Lower bounds from smaller clusters, for t t π⁻ π⁻

Four point charges move in continuous three-dimensional space, with H = Σ pᵢ²/2mᵢ + Σᵢ<ⱼ qᵢqⱼ/rᵢⱼ and ħ = 1. Particles 1 to 4 are t, t, π⁻, π⁻, with charges +1, +1, −1, −1 and masses 26.58, 26.58, 1.321, 1.321 in muon masses, so that energies are in muonic hartree. Only Coulomb forces act, and nothing decays. E is the bottom of the spectrum, at zero total momentum, with identical particles symmetric in space. Labels such as 13 name groups of particles. Bound E by splitting H.

Bounds are rounded outwards (lower ones down, upper ones up). Gaps, and percentages of them, come from the printed numbers.

If H is split into pieces, E is at least the sum of their ground energies. An attraction −g/r with kinetic energy νk²/2, where the momentum k is conjugate to the separation, has the ground energy −g²/(2ν). An isolated pair has ν = 1/mᵢ + 1/mⱼ:
attracting pairs | g | ν | energy alone
13, 14, 23, 24 | 1 | 1/26.58 + 1/1.321 | −0.6292

Drop the repulsions (12, 34) and divide each particle's kinetic energy equally among its attractions. Rounded down, the pairs get ν₁₃ = ν₁₄ = ν₂₃ = ν₂₄ = 0.3973, so E ≥ −½[4 × 1/0.3973] ≥ −5.0340. Tuning the shares was found to gain under 1%.

At zero total momentum p₁ can be eliminated, and any combination Σcₙpₙ with cⱼ − cᵢ = 1 (and c₁ = 0) is conjugate to the separation of i and j. A semidefinite program picks
k₁₃ = 0.198p₂ + p₃ + 0.11p₄, ν₁₃ = 0.477
k₁₄ = 0.198p₂ + 0.11p₃ + p₄, ν₁₄ = 0.477
k₂₃ = −0.198p₂ + 0.802p₃ − 0.088p₄, ν₂₃ = 0.477
k₂₄ = −0.198p₂ − 0.088p₃ + 0.802p₄, ν₂₄ = 0.477
To three decimals, Σνk² is 0.075p₂² + 0.793p₃² + 0.793p₄² + 0.075p₂·p₃ + 0.075p₂·p₄ + 0.075p₃·p₄, and twice the kinetic energy is 0.075p₂² + 0.795p₃² + 0.795p₄² + 0.075p₂·p₃ + 0.075p₂·p₄ + 0.075p₃·p₄. Unrounded, the latter minus the former is positive semidefinite. So E ≥ −½[4 × 1/0.477] ≥ −4.1929.

A triple can also keep part of a repulsion. Each takes a positive part of the kinetic form, which fixes its three ν (rounded here, with their shares of the isolated values; the rest of each is spent in triples that lack that pair). Its energy is at least inf (hφ)/φ for its Hamiltonian h and any φ > 0 (Barta). Here log φ is a polynomial of 255 terms in compactified distances, and Bernstein expansions verify the infimum. With optimized shares:
134 (and likewise 234): potential −0.46/r₁₃ − 0.46/r₁₄ + 0.5/r₃₄, with ν₁₃ = 0.2446 (31%), ν₁₄ = 0.2446 (31%), ν₃₄ = 0.2151 (14%). Its pair 13 alone would have −0.4325, and the triple is above −0.43777.
123 (and likewise 124): potential −0.54/r₁₃ − 0.54/r₂₃ + 0.5/r₁₂, with ν₁₃ = 0.4296 (54%), ν₂₃ = 0.4296 (54%), ν₁₂ = 0.0008 (1.1%). Its pair 13 alone would have −0.3394, and the triple is above −0.43105.
So E ≥ −2 × 0.43777 − 2 × 0.43105 ≥ −1.7377.

Alternatively, keep all six forces. At each distance R of its nuclei, a hydrogen molecule's electrons lie above the clamped curve W(R), which includes 1/R and is bounded below separately. Let −ε(s) be the resulting lower bound on the nuclear motion sk²/2 + W, so that ε(0) = 1.1746. Let 3 and 4 play the molecule's electrons, with an inverse mass of at least a = 0.757, and keep only the relative motion of 1 and 2, whose inverse masses, rounded down, add up to ν = 0.07524. Scaling gives s = ν/a ≥ 0.099, and E ≥ −ε/a = −1.0897/0.757 ≥ −1.4395.

From above, 200 correlated Gaussians give E ≤ −1.3825, in ball arithmetic. Relative to that energy:
pieces | E ≥ | gap | seconds
pairs, equal shares | −5.0340 | 264% | –
pairs, mixed momenta | −4.1929 | 203% | 0.02
triples | −1.7377 | 26% | 52
one hydrogen molecule | −1.4395 | 4.1% | –
Thus −1.4395 ≤ E ≤ −1.3825, from the row for one hydrogen molecule. Triples close 87% of the gap that pairs leave.

The rest is uncertified. The triples' own trial energies add up to −1.7216, so up to about 4.5% of their gap comes from bounding them, and the rest from the splitting. With the repulsions dropped, the best triples would give about −4.01. In the Gaussian state the repulsion is 0.756 (12) and 0.659 (34), or 50% of the pairs' gap of 2.8104. Each triple's mean in that state exceeds its bound. The last column is the loss, relative to |E|, of the best splitting without that triple and its copies.
triple | mean | excess, over all copies | loss without it
134 (×2) | −0.30318 | 0.26918 | 37%
123 (×2) | −0.38809 | 0.08592 | 92%

The relaxations' optimal ⟨1/r⟩, beside the Gaussian state's:
pairs | coupling | pairs' optimum | triples' optimum | Gaussians
12 | +1 | dropped | 0.66 | 0.756
13, 14, 23, 24 | −1 | 2.10 | 1.1 | 1.05
34 | +1 | dropped | 0.30 | 0.659